11 repelling beads joined by 10 springs into a tree

Classical beads a to k move in three dimensions. Each of the springs ab, bc, bi, bj, bk, cd, cg, de, df, gh has the energy r²/2, and each of the 55 pairs of beads adds 1/r², r being their distance. Springs can cross. Enclose the lowest energy E₀.

Bounds are rounded outwards (lower ones down, upper ones up), the best c down, and energies in other dimensions up. Unless stated otherwise, gaps come from the printed bounds.

For any w > 0, 1/r² ≥ m(w) − wr²/2 with m = √(2w), and equality at w = 2/r⁴. Giving each pair a weight w leaves Σ m(w) plus a quadratic form in the positions, with the matrix Ω = L − L(w), where L is the springs' graph Laplacian and L(w) that of the weights. So Ω ⪰ 0 proves E₀ ≥ Σ m(w).

Equal weights. The degrees are 1, 5, 3, 3, 1, 1, 2, 1, 1, 1, 1, and det(λ − L) = λ(λ − 1)⁴(λ⁶ − 16λ⁵ + 93λ⁴ − 240λ³ + 265λ² − 98λ + 11). Its lowest nonzero root, 0.214, must cover the eigenvalue 11w of L(w), so w = 0.01945 (rounded down) and E₀ ≥ 10.84.

Paths. There are 10, 17, 14, 14 pairs at graph distances D = 1, 2, 3, 4. Try w = c/D⁴. By Cauchy–Schwarz a pair's r² is at most D times the sum of r² along a shortest path, so it loads each spring there by c/D³, shared equally among such paths. The loads, divided by c, are
bc: 1 + 6/8 + 11/27 + 12/64 = 2.3449
cd: 1 + 4/8 + 9/27 + 10/64 = 1.9896
cg: 1 + 3/8 + 8/27 + 6/64 = 1.765
ab bi bj bk: 1 + 4/8 + 2/27 + 3/64 = 1.6209
de df: 1 + 2/8 + 2/27 + 5/64 = 1.4022
gh: 1 + 1/8 + 2/27 + 6/64 = 1.2928
Loads up to 1 keep Ω ⪰ 0, so c ≈ 0.4265. The unrounded c gives m ≈ 0.9235, 0.2309, 0.1026, 0.0577 and E₀ ≥ 15.40. Testing Ω directly allows c = 0.5701, for 17.81.

Free weights. E is convex in the Gram matrix of the beads, so its minimum in 10 dimensions is easy to find, and its unrounded distances give the best w, here rounded down.
pairs | D | r | w | m | r in 3D
ab bi bj bk | 1 | 1.400 | 0.521 | 1.0208 | 1.40–1.41
bc | 1 | 1.662 | 0.262 | 0.7239 | 1.68
cd | 1 | 1.516 | 0.378 | 0.8695 | 1.52
cg | 1 | 1.425 | 0.485 | 0.9849 | 1.43
de df | 1 | 1.319 | 0.66 | 1.1489 | 1.32
gh | 1 | 1.272 | 0.763 | 1.2353 | 1.27
ac ci cj ck | 2 | 2.530 | 0.0487 | 0.3121 | 2.34–2.75
ai aj ak ij ik jk | 2 | 2.131 | 0.097 | 0.4405 | 1.90–2.78
bd | 2 | 2.900 | 0.0282 | 0.2375 | 2.93
bg | 2 | 2.684 | 0.0385 | 0.2775 | 2.71
ce cf | 2 | 2.571 | 0.0457 | 0.3023 | 2.58
ch | 2 | 2.697 | 0.0378 | 0.2750 | 2.70
dg | 2 | 2.375 | 0.0629 | 0.3547 | 2.35
ef | 2 | 2.021 | 0.119 | 0.4879 | 2.01
ad di dj dk | 3 | 3.616 | 0.0116 | 0.1523 | 3.42–4.20
ag gi gj gk | 3 | 3.403 | 0.0149 | 0.1726 | 3.21–4.01
be bf | 3 | 3.825 | 0.00934 | 0.1367 | 3.86
bh | 3 | 3.828 | 0.0093 | 0.1364 | 3.86
dh | 3 | 3.464 | 0.0138 | 0.1661 | 3.43
eg fg | 3 | 3.262 | 0.0176 | 0.1876 | 3.23
ae af ei ej ek fi fj fk | 4 | 4.459 | 0.00505 | 0.1005 | 3.93–5.13
ah hi hj hk | 4 | 4.438 | 0.00515 | 0.1015 | 4.10–5.22
eh fh | 4 | 4.194 | 0.00646 | 0.1137 | 4.14
Ω has the diagonal 0.098, 2.559, 1.551, 1.151, 0.122, 0.122, 0.556, 0.143, 0.098, 0.098, 0.098, and exact elimination finds only the positive pivots 0.1, 0.207, 0.326, 0.566, 0.002, 0.002, 0.02, 0.0003, 0.0004, 0.0003. So E₀ ≥ 20.01. Weights of 14 digits (0.01 s) give 20.02, and with the best of 150 descents in 3D,
20.02 ≤ E₀ ≤ 20.20.

Relative to the upper bound, the gap is 46% with equal weights, 24% with paths, 12% with the best c and 0.89% with free weights. The relaxed optimum spans 6 dimensions (numerically), with Σx² = 29.2, 13.6, 2.27, 2.27, 2.27, 2.04 along its principal axes. The trial has Σx² = 30.5, 15.8, 5.88. Of the gap, from unrounded values, 0.1% is the quadratic form Ω, and the tangents lose 99.9%, led by the rows of ai (64.7%), ac (9.2%) and ae (8.9%). The best energies found in 1D (36.12) and in 2D (20.80) obey the same bound.